Ground-state bootstrap of a Kerr oscillator with two-photon driving

A bosonic mode a has, with no cut-off on the number of quanta,
  H = a†²a² + a†a + (a†² + a²).
Bound its lowest eigenvalue E₀ on both sides.

Bounds, including derived ones, are rounded outwards (lower ones down, upper ones up). Widths and growth factors come from the printed numbers, and keep two significant digits.

Means are taken in a ground state, averaged over a → −a and complex conjugation, so they are real. The equation of motion is
  [a, H] = 2a†a² + 2a† + a
For y(m, n) = ⟨a†ᵐaⁿ⟩, stationarity is the recursion
  2(m − n) y(m + 1, n + 1) − 2n y(m + 1, n − 1) + (m − n)(m + n) y(m, n) + 2m y(m − 1, n + 1) − n(n − 1) y(m, n − 2) + m(m − 1) y(m − 2, n) = 0
Some of its first cases, as ⟨[O, H]⟩ = 0, are
  O = a²: 4⟨a†a³⟩ + 4⟨a²⟩ + 4⟨a†a⟩ + 2 = 0
  O = a†a³: 4⟨a†²a⁴⟩ − 2⟨a⁴⟩ + 8⟨a†a³⟩ + 6⟨a†²a²⟩ + 6⟨a†a⟩ = 0
  O = a⁴: 8⟨a†a⁵⟩ + 16⟨a⁴⟩ + 8⟨a†a³⟩ + 12⟨a²⟩ = 0
  O = a†a⁵: 8⟨a†²a⁶⟩ − 2⟨a⁶⟩ + 24⟨a†a⁵⟩ + 10⟨a†²a⁴⟩ + 20⟨a†a³⟩ = 0
No operator lowers the ground energy, so ⟨O†[H, O]⟩ ≥ 0:
  O = a: −2⟨a†²a²⟩ − 2⟨a²⟩ − ⟨a†a⟩ ≥ 0
  O = a†: 2⟨a†²a²⟩ + 2⟨a²⟩ + 5⟨a†a⟩ + 1 ≥ 0
  O = a†a: −4⟨a²⟩ ≥ 0
  O = a²: −4⟨a†³a³⟩ − 4⟨a†a³⟩ − 4⟨a†²a²⟩ − 2⟨a²⟩ ≥ 0
  O = a†²: 4⟨a†³a³⟩ + 4⟨a†a³⟩ + 28⟨a†²a²⟩ + 10⟨a²⟩ + 40⟨a†a⟩ + 8 ≥ 0

For a short certificate, H equals −0.565 + Σ v†Gv, where the positive pivots of G's Gaussian elimination show that it is a sum of squares:
  v = (a², 1), G = [1, 0.613; 0.613, 0.381], pivots ≈ 1.0, 0.0052
    v†Gv = a†²a² + 0.613(a†² + a²) + 0.381
  v = (a, a†), G = [0.816, 0.387; 0.387, 0.184], pivots ≈ 0.82, 4.6×10⁻⁴
    v†Gv = 0.387(a†² + a²) + a†a + 0.184
So E₀ ≥ −0.565.

By themselves, squares O†O with O above degree 2 add nothing, since their leading terms can't cancel. They count in the rows that impose both ⟨O†O⟩ ≥ 0 and ⟨O†[H, O]⟩ ≥ 0. The table has the least and greatest ⟨H⟩ that the constraints allow, for all O up to a degree, from exactly checked semidefinite duals. The width between them is relative to 0.281, the best upper bound's gain over the best coherent state, whose energy is about −0.25.

constraints | free moments | lower | upper | width | seconds
squares only | 5 | −0.560 | none | — | 0.03
both, degree 2 | 5 | −0.560 | −0.409 | 0.54 | 0.05
both, degree 3 | 7 | −0.531057 | −0.5289 | 0.0077 | 0.07
both, degree 4 | 9 | −0.531039396 | −0.531039391 | 1.8×10⁻⁸ | 0.1

A trial state with 70 oscillator states gives E₀ ≤ −0.531039395. With constraints left out at degree 3, each bound's distance from the opposite end of the best interval, [−0.531039396, −0.531039395], grows by the factor in brackets:

restriction | lower | upper
O above degree 2 only annihilates | −0.557 (×1500) | −0.424 (×50)
O above degree 2 has at most one creation operator | −0.531076 (×2.1) | −0.424 (×50)
⟨O†[H, O]⟩ ≥ 0 only to degree 2, stationarity kept | −0.531057 (×1.0) | −0.424 (×50)
⟨O†O⟩ only to degree 2 | −0.553 (×1200) | −0.5224 (×4.0)

With ⟨H⟩ at most the trial state's energy, the constraints bound other means, beside uncertified values.

mean of | certified at degree 3 | an optimum with squares only
a†a | [0.27035, 0.27054] | 0.29
a†²a² | [0.32176, 0.32190] | 0.38
a†² + a² | [−1.12348, −1.12315] | −1.23

The best coherent state, rounded to a = −0.7i, gives E₀ ≤ −0.249. On the Fock states |0⟩, |2⟩, |4⟩, |6⟩,
  H = [0, √2, 0, 0; √2, 4, 2√3, 0; 0, 2√3, 16, √30; 0, 0, √30, 36],
and the vector (1, −0.38, 0.08, −0.01) gives E₀ ≤ −0.53052. The ratio ⟨a†²a²⟩/⟨a†a⟩² is in [4.3961, 4.4043], so the quanta are bunched. The variance of a + a† is in [0.4172, 0.4180], below the vacuum's 1.